The magnetization curve of a spin-(3/2, ½) Heisenberg strip with two sites, one triangle and one square per cell

Each cell n ∈ ℤ has spins aₙ and bₙ of lengths 3/2 and ½ (ħ = 1), and

H = H₀ − h Sᶻ_total, with H₀ = Σₙ [−aₙ·bₙ + 0.5 (aₙ·aₙ₊₁ + bₙ·aₙ₊₂) − aₙ·bₙ₊₁].

Bound M, the ground state's Sᶻ per cell, for h ≥ 0.

Bounds on energies, M and h are rounded outwards (lower ones down, upper ones up). Widths come from the printed bounds.

Let e(h) be the ground-state energy per cell. At h = 1.6, the translates of

K = −0.2 a₁·b₁ − 0.8 a₂·b₂ + 0.3 a₁·a₂ + 0.2 a₂·a₃ − a₁·b₂ + 0.5 b₁·a₃ − 0.2 aᶻ₁ − 0.7 aᶻ₂ − 0.7 aᶻ₃ − 2.1 bᶻ₁ + 0.5 bᶻ₂

add up to H. The lowest sectors of K begin at −3.419 for total Sᶻ = 3/2 (38 states), −3.418 for 5/2 (25), −3.479 for 7/2 (13) and −3.448 for 9/2 (5). So e(1.6) ≥ −3.479.

Below, L ≤ e comes in the same way from clusters of up to seven spins, with the best added operator that cancels between translates. These are separate certificates, which are not printed, and L(1.6) = −3.443 improves on the bound from K. A matrix-product state with ⟨H₀⟩ ≤ ε and magnetization m (both rounded safely) gives e ≤ U = ε − hm, rounded up. Reversing all spins shows that M ≥ 0 for h > 0. A ground state at h is a trial state at h′, so (h′ − h)M ≤ U(h) − L(h′), and the best h′ on each side gives the last column. A cluster certificate proves M = 2 for h > 2.292.

h | ε | m | U | L | proved M
0 | −1.9676 | 0 | −1.9676 | −2.087 | within ±0.47
0.2 | −1.942 | 0.2511 | −1.9922 | −2.095 | 0 to 0.70
0.4 | −1.8582 | 0.5297 | −2.07 | −2.153 | 0 to 0.94
0.6 | −1.7328 | 0.7826 | −2.2023 | −2.272 | 0.26 to 1.14
0.8 | −1.5959 | 0.9792 | −2.3792 | −2.445 | 0.56 to 1.31
1 | −1.4541 | 1.1373 | −2.5914 | −2.657 | 0.79 to 1.42
1.2 | −1.3047 | 1.2733 | −2.8326 | −2.902 | 0.96 to 1.53
1.4 | −1.1426 | 1.3982 | −3.1 | −3.169 | 1.10 to 1.66
1.6 | −0.9639 | 1.5174 | −3.3917 | −3.443 | 1.22 to 1.74
1.8 | −0.7685 | 1.6323 | −3.7066 | −3.764 | 1.34 to 1.82
2 | −0.55 | 1.7472 | −4.0444 | −4.097 | 1.50 to 1.89
2.2 | −0.2692 | 1.8807 | −4.4067 | −4.431 | 1.60 to 1.97
2.4 | 0 | 2 | −4.8 | −4.8 | 2

The trial magnetization rises at every step of this grid until it saturates.

At h = 1.2, the rows 0.8 and 1.6 give (−2.445 + 2.8326)/0.4 ≤ M ≤ (−2.8326 + 3.443)/0.4. That interval depends on the cluster (a run of sites in the order a₁, b₁, a₂, …) as follows. The row a₁…a₃ beats the −3.479 of K on the same cluster, because K has only simple weights and no other added operator.

best of up to three clusters of each length, by the sum of both L | L(0.8) | L(1.6) | M(1.2) | width, as a part of saturation | time
a₁…a₃ | −2.493 | −3.447 | 0.84 to 1.54 | 35% | 0.4 s
b₁…a₄ | −2.456 | −3.444 | 0.94 to 1.53 | 30% | 1 s
first table (up to 7 spins) | −2.445 | −3.443 | 0.96 to 1.53 | 29% | 5 s

The rounded table can't prove an exactly flat plateau, but it limits how wide one can be. A state of magnetization M has ⟨H₀⟩ ≥ L + hM for every row of the first table. To be a ground state it must lie at or below every trial energy, which is possible only between the fields listed here for chosen values of M.

M | ⟨H₀⟩ ≥ | lowest h | highest h
0 | −2.087 | 0 | (−1.8582 + 2.087)/0.5297 ≤ 0.44
1 | −1.645 | (−1.645 + 1.8582)/(1 − 0.5297) ≥ 0.45 | (−1.3047 + 1.645)/(1.2733 − 1) ≤ 1.25